Weighted Anderson clusters for a spin-½ Heisenberg strip with three sites, one square and one pentagon per cell

Each cell n ∈ ℤ has spins aₙ, bₙ and cₙ of length ½ (ħ = 1), and

H = Σₙ [2 (aₙ·bₙ + aₙ·bₙ₊₁ + bₙ·aₙ₊₁) + bₙ·cₙ₊₁ + cₙ·aₙ₊₂].

Bound the ground-state energy per cell, e, by sharing each coupling among its copies in a finite cluster, equally and then optimally.

Gaps come from the printed, rounded bounds.

If the translates of K add up to H, then e is at least K's lowest level. All bounds are verified and rounded outwards. On the consecutive sites a₁, b₁, c₁, a₂, b₂, c₂, a₃ (written a₁…a₃), equal shares give

K = a₁·b₁ + a₂·b₂ + 2 a₁·b₂ + b₁·a₂ + b₂·a₃ + b₁·c₂ + c₁·a₃.

The sectors of K begin at −3.605 for total spin ½ (14 multiplets), −2.741 for 3/2 (14), −1.057 for 5/2 (6) and 2 for 7/2 (1). So e ≥ −3.605.

The lowest multiplet has ⟨a₁·b₁⟩ = −0.284 and ⟨a₂·b₂⟩ = −0.315; ⟨b₁·a₂⟩ = −0.47 and ⟨b₂·a₃⟩ = −0.16. To first order, moving part of a positive coupling to a copy with a higher mean raises the level. Optimizing and rounding gives

K = a₁·b₁ + a₂·b₂ + 2 a₁·b₂ + 0.5 b₁·a₂ + 1.5 b₂·a₃ + b₁·c₂ + c₁·a₃.

The sectors of K begin at −3.5103 for total spin ½, −2.779 for 3/2, −1.269 for 5/2 and 2 for 7/2. So e ≥ −3.511. This cluster's −3.507 in the table below uses the shares before rounding.

Matrix-product states of bond dimension χ give e ≤ −2.019 (χ = 2), −2.288 (χ = 4), −2.393 (χ = 8), −2.483 (χ = 16), −2.513 (χ = 32) and −2.520 (χ = 48). For 11 of the 22 clusters tried, picked by their results, the table has the lower bound with equal shares, that level's total spin, and the bound with optimized shares. A gap is the distance to −2.520 as a fraction of |e| ≈ 2.520.

cluster | spins | states | equal shares | total spin | gap | optimized | gap | time
a₁…a₃ | 7 | 128 | −3.605 | ½ | 43% | −3.507 | 39% | 0.05 s
b₁…c₃ | 8 | 256 | −3.490 | 0 | 38% | −3.450 | 37% | 0.08 s
b₁…a₄ | 9 | 512 | −3.184 | ½ | 26% | −3.041 | 21% | 0.08 s
a₁…a₄ | 10 | 1024 | −3.056 | 0 | 21% | −2.936 | 17% | 0.2 s
b₁…b₄ | 10 | 1024 | −3.056 | 0 | 21% | −2.936 | 17% | 0.3 s
c₁…c₄ | 10 | 1024 | −3.100 | 0 | 23% | −2.969 | 18% | 0.2 s
b₁…c₄ | 11 | 2048 | −2.914 | ½ | 16% | −2.833 | 12% | 0.4 s
a₁…c₄ | 12 | 4096 | −2.928 | 0 | 16% | −2.795 | 11% | 0.6 s
a₁…a₅ | 13 | 8192 | −2.870 | ½ | 14% | −2.754 | 9.3% | 1 s
b₁…c₅ | 14 | 16384 | −2.834 | 0 | 12% | −2.740 | 8.7% | 6 s
c₁…a₆ | 14 | 16384 | −2.834 | 0 | 12% | −2.740 | 8.7% | 7 s

So −2.740 ≤ e ≤ −2.520. The lower bound comes from the row c₁…a₆, whose shares are listed below. Optimized, b₁…c₄ already beats the −2.834 of 14 spins with equal shares. On b₁…c₄ optimizing gains 0.081. With the rest kept equal, reweighting aₙ·bₙ, aₙ·bₙ₊₁ and bₙ·aₙ₊₁ alone recovers 63% of the unrounded gain; bₙ·cₙ₊₁ and cₙ·aₙ₊₂ alone, 21% (separate gains need not add up).

On c₁…a₆, the rounded shares below, listed from left to right, prove e ≥ −2.740. At the optimum, some state of the lowest level gives all copies of a term one mean. The means are uncertified.

term | copies' means at equal shares | new shares | common mean at the optimum | trial state
aₙ·bₙ | −0.39, −0.33, −0.35, −0.46 | 0.14, 0.81, 0.86, 0.19 | −0.393 | −0.436
aₙ·bₙ₊₁ | −0.52, −0.30, −0.37 | 0.42, 0.95, 0.63 | −0.365 | −0.301
bₙ·aₙ₊₁ | −0.35, −0.21, −0.33, −0.30 | 0.48, 0.74, 0.55, 0.23 | −0.303 | −0.294
bₙ·cₙ₊₁ | −0.40, −0.16, −0.39 | 0.24, 0.44, 0.32 | −0.305 | −0.229
cₙ·aₙ₊₂ | −0.38, −0.40, −0.13, −0.55 | 0.26, 0.29, 0.27, 0.18 | −0.311 | −0.230

Periodic rings have the uncertified energies per cell −2.5531 for 3 cells (inside [−2.740, −2.520]), −2.4810 for 4 (above) and −2.4773 for 5 (above).

With coupling J on bₙ·cₙ₊₁ and cₙ·aₙ₊₂, the cluster a₁…a₃ has these rounded best shares. The upper bounds use χ ≤ 16.

J | equal-share bound | shares of aₙ·bₙ | bₙ·aₙ₊₁ | e ≥ | e ≤
0.25 | −2.879 | 0.5, 1.5 | 0.25, 1.75 | −2.700 | −2.317
0.5 | −3.090 | 0.75, 1.25 | 0.25, 1.75 | −2.942 | −2.339
1.5 | −4.219 | 1.25, 0.75 | 0.5, 1.5 | −4.149 | −2.736
2 | −4.890 | 1.5, 0.5 | 0.5, 1.5 | −4.836 | −3.073